Ground-state energy of a 3:1 mixture of point ions with Z = 1 and 2 in 3 dimensions

Classical point ions of the species P and Q, with charges Z = 1 and 2, fill space in the proportions 3:1. The pair energy is Z_i Z_j/r. A rigid background of charge density −1 neutralizes them, so a formula unit takes the volume 5. Bound E₀, the infimum of the energy per formula unit P₃Q over all periodic arrangements, with any cell.

Bounds are rounded outwards (lower ones down, upper ones up). Gaps and other differences come from the printed bounds.

Spread each charge over a ball of radius a. That can only lower the repulsions, and the smeared system's field energy is nonnegative. Undoing the self-energy and the change in the background's attraction leaves −3Z²/(5a) − 2πZa²/5 per particle (Onsager, Lieb and Narnhofer). With one radius for all, the best volume is ΣZ²/ΣZ = 7/5, so a = 0.6940 and E₀ ≥ −9.079 (bounds use the unrounded a). It's better to let each cover just the background that it neutralizes, which gives −0.9Z²/a:
species | a | bound per particle | number
P | 0.62035 | −1.450793 | 3
Q | 0.78159 | −4.605980 | 1
The sum is E₀ ≥ −8.9584.

Neutral crystals can coexist as thick slabs, and their energies add. The table gives Ewald energies per particle. It has the pure crystals and the best compounds tried (overall or for this composition), whose free parameters are tuned within a range.
formula | structure type | if unmixed | change | value, at most
P | bcc | – | – | −1.444230
Q | bcc | – | – | −4.585146
PQ | CsCl | −3.014688 | −0.00043 | −3.015121
PQ₂ | MoSi₂ (c/a = 3.38) | −3.538174 | −0.00038 | −3.538551
P₂Q | MgCu₂ | −2.491202 | −0.0052 | −2.496429
P₂Q | MoSi₂ (c/a = 2.98) | −2.491202 | 0.0017 | −2.489548
P₃Q | BiF₃ | −2.229459 | 0.0073 | −2.222192
P₃Q | AuCu₃ | −2.229459 | 0.011 | −2.218340
P₃Q | Cr₃Si | −2.229459 | 0.012 | −2.217421
The lowest combination with the right composition is P + P₂Q, with E ≤ −8.93351. Here P₂Q is Fd-3m (origin choice 1) with a = 3.175, Q at (0, 0, 0), P at (5/8, 5/8, 5/8). This state is 0.02489 above the better smearing bound. Overlaps account (from unrounded values) for 13.4% (P–P), 3.0% (P–Q) and 13.4% (Q–Q), and field energy for the rest.

More generally, replace each pair energy by a smooth h_ij(r) that is no larger. If the matrix of Fourier transforms ĥ_ij(k) is positive semidefinite, the sum of h over all pairs and self-pairs is a sum of squares over k, so keeping k = 0 alone gives E₀ ≥ [Σ n_i n_j ∫(h_ij − v_ij)/5 − Σ n_i h_ii(0)]/2, where n = 3, 1 and v_ij is the true pair energy. A semidefinite program takes h_ij as a Gaussian-smoothed pair energy plus a polynomial in r² times a Gaussian, and interval arithmetic verifies it. Its dual is the relaxed optimum, a set of neighbour shells (uncertified, and counted only above 0.02 neighbours) that no crystal need have. The uniform balls aren't among these functions, which is why a low degree can do worse. The table has the nearest shell of each kind of pair. Gaps are relative to the size of the upper bound.
method | P around P | Q around P | Q around Q | lower bound | gap | seconds (per Gaussian width)
one radius | – | – | – | −9.079 | 1.6% | –
own radii | – | – | – | −8.9584 | 0.28% | –
degree 3 | 13.6 at 1.17 | 1.73 at 1.33 | 12.7 at 1.50 | −8.9810 | 0.53% | 0.2
degree 7 | 10 at 1.14 | 2.81 at 1.30 | 7.51 at 1.45 | −8.9466 | 0.15% | 0.3
degree 15 | 7.31 at 1.14 | 4.78 at 1.29 | 2.64 at 1.45 | −8.94318 | 0.11% | 0.4
degree 25 | 7.26 at 1.14 | 4.82 at 1.29 | 2.54 at 1.45 | −8.94305 | 0.11% | 0.8
So −8.94305 ≤ E₀ ≤ −8.93351. For comparison, P has 8 P around P at 1.09; P₂Q has 6 P around P at 1.12, 6 Q around P at 1.32 and 4 Q around Q at 1.37.

Do the species mix? For one species with Z = 1 at density 1, the same method proves an energy ε of at least −1.448107 per particle. By scaling, a fully separated state, whatever its crystals, has E ≥ Σ n Z^(5/3) ε ≥ −8.94178, and the pure crystals above give E ≤ −8.91783. No trial state here is below −8.94178, so the bounds only show that mixing saves at most 0.02522 per formula unit.